Where are the electrons of Tc³⁺?

The technetium ion Tc³⁺ has 40 electrons and a fixed nucleus, with H = Σᵢ(−½∇ᵢ² − 43/rᵢ) + W (continuum, nonrelativistic, atomic units), where W sums 1/rᵢⱼ over 780 pairs. Let n count the electrons within R of the nucleus. Bound ⟨n⟩ in an exact ground state, of energy E, for R = 0.049, 0.19, 0.7 and 2 bohr.

Bounds are rounded outwards (lower ones down, upper ones up). The gap and percentages come from the printed numbers.

The Hartree–Fock determinant [Kr] 4d⁴ ⁵D gives E ≤ −4203. So for any number t, a lower bound L on H + tn gives, in the ground state, t⟨n⟩ ≥ L − E ≥ L + 4203. Smearing the 40 electrons to Gaussians of width s lowers their repulsion, and their difference from a screening charge (charges q shaped like exp(−r²/a²)) has a positive Coulomb energy. Dropping that square gives Onsager's inequality W ≥ Σᵢu(rᵢ) − D, with u(r) = maxₛ[Σq erf(r/√(a² + s²))/r − 1/(√(2π)s)] and D = ΣΣqq′/√(π(a² + a′²)). That leaves independent electrons, whose lowest levels we add up. At t = 0, (q, a) = (1.9, 0.036), (6.5, 0.11), (17.2, 0.32), (14.1, 0.99) gives D ≤ 1647.26 (the unrounded sum of self-energies near 40.0, 153, 369, 80.1 and cross terms near 120, 115, 30.5, 373, 104, 263). At a few radii, with one term for each Gaussian and the smeared electron's self-energy last, adding the terms as rounded:

r | best s | u(r) | screened charge 43 − ru
0.02 | 0.025 | 46 + 64 + 60 + 16 − 16 = 170 | 39.6
0.05 | 0.033 | 32.4 + 60.0 + 59.8 + 16.0 − 12.1 = 156.1 | 35.2
0.1 | 0.050 | 18.6 + 49.3 + 58.1 + 16.0 − 8.0 = 134.0 | 29.6
0.2 | 0.081 | 9.5 + 31.3 + 52.3 + 15.8 − 4.9 = 104.0 | 22.2
0.5 | 0.17 | 3.80 + 12.99 + 32.65 + 14.62 − 2.35 = 61.71 | 12.1
1 | 0.37 | 1.90 + 6.50 + 17.13 + 11.55 − 1.08 = 36.00 | 7.0
2 | 0.79 | 0.95 + 3.25 + 8.59 + 6.87 − 0.50 = 19.16 | 4.7

Lower bounds on the filled levels of −½∇² − 43/r + u are 1s² −761.22, 2s² −110.21, 2p⁶ −102.81, 3s² −21.14, 3p⁶ −18.11, 3d¹⁰ −12.35, 4s² −4.39, 4p⁶ −3.44, 4d⁴ −1.88, so E ≥ −2671.10 − 1647.26 ≥ −4319. That gap, 116 or 2.8% of the upper bound's size, gets divided by t, so t can't be small, while a large t distorts the atom.

The term tn is a barrier of radius R for t > 0, which bounds the count from below, and a well for t < 0, which bounds it from above. The screening is refitted each time. The table has the best t tried from a round series, and, if that gives information, a smaller and a larger one.

R | t | L | count
0.049 | 200 | −3937 | ≥ 1.3
0.049 | 500 | −3444 | ≥ 1.5
0.049 | 1000 | −2918 | ≥ 1.2
0.049 | −150 | −4635 | ≤ 2.9
0.049 | −300 | −4982 | ≤ 2.6
0.049 | −700 | −6124 | ≤ 2.8
0.19 | 50 | −3840 | ≥ 7.2
0.19 | 100 | −3432 | ≥ 7.7
0.19 | 200 | −2944 | ≥ 6.2
0.19 | −30 | −4639 | ≤ 14.6
0.19 | −70 | −5123 | ≤ 13.2
0.19 | −150 | −6335 | ≤ 14.3
0.7 | 10 | −4043 | ≥ 16.0
0.7 | 20 | −3794 | ≥ 20.4
0.7 | 50 | −3319 | ≥ 17.6
0.7 | −15 | −4768 | ≤ 37.7
0.7 | −30 | −5300 | ≤ 36.6
0.7 | −70 | −6858 | ≤ 38.0
2 | 10 | −3988 | ≥ 21.5
2 | 20 | −3708 | ≥ 24.7
2 | 50 | −3104 | ≥ 21.9
2 | −500 | −24316 | ≤ 40.3 (no information)

For the barrier of height 20 and radius 0.7, (q, a) = (1.9, 0.036), (6.5, 0.11), (11.5, 0.31), (20, 1.1) gives D ≤ 1363.07 and, per electron, the lower bounds 1s² −755.41, 2s² −103.00, 2p⁶ −95.95, 3s² −10.56, 3p⁶ −7.93, 4s² −4.31, 3d¹⁰ −3.59, 4p⁶ −3.30, 4d⁴ −1.31, so H + tn ≥ −2430.78 − 1363.07 ≥ −3794. Hence ⟨n⟩ ≥ (−3794 + 4203)/20 ≥ 20.4. Keeping the screening of t = 0 would give only 16.6.

For the well of depth 30 and radius 0.7, (q, a) = (1.9, 0.035), (6.5, 0.11), (17.8, 0.35), (13.9, 0.49) gives D ≤ 2025.20 and, per electron, the lower bounds 1s² −778.02, 2s² −127.64, 2p⁶ −120.19, 3s² −40.27, 3p⁶ −37.10, 3d¹⁰ −31.00, 4s² −10.76, 4f¹⁰ −10.72, so H + tn ≥ −3274.32 − 2025.20 ≥ −5300. Hence ⟨n⟩ ≤ (−5300 + 4203)/(−30) ≤ 36.6. Keeping the screening of t = 0 would give only 37.9.

Taking the best rows, and that the count lies between 0 and 40:

R | subshells with ⟨r⟩ < R | determinant's count | certified count | enclosed charge 43 − ⟨n⟩
0.049 | 1s | 2.0 | 1.5 to 2.6 | 40.4 to 41.5
0.19 | 1s 2s 2p | 10.0 | 7.7 to 13.2 | 29.8 to 35.3
0.7 | 1s 2s 2p 3s 3p 3d | 27.9 | 20.4 to 36.6 | 6.4 to 22.6
2 | 1s 2s 2p 3s 3p 3d 4s 4p 4d | 39.0 | 24.7 to 40.0 | 3.0 to 18.3

The intervals span 55%, 55%, 58% and 39% of the determinant's counts. On average at most 15.3 electrons lie beyond 2 bohr.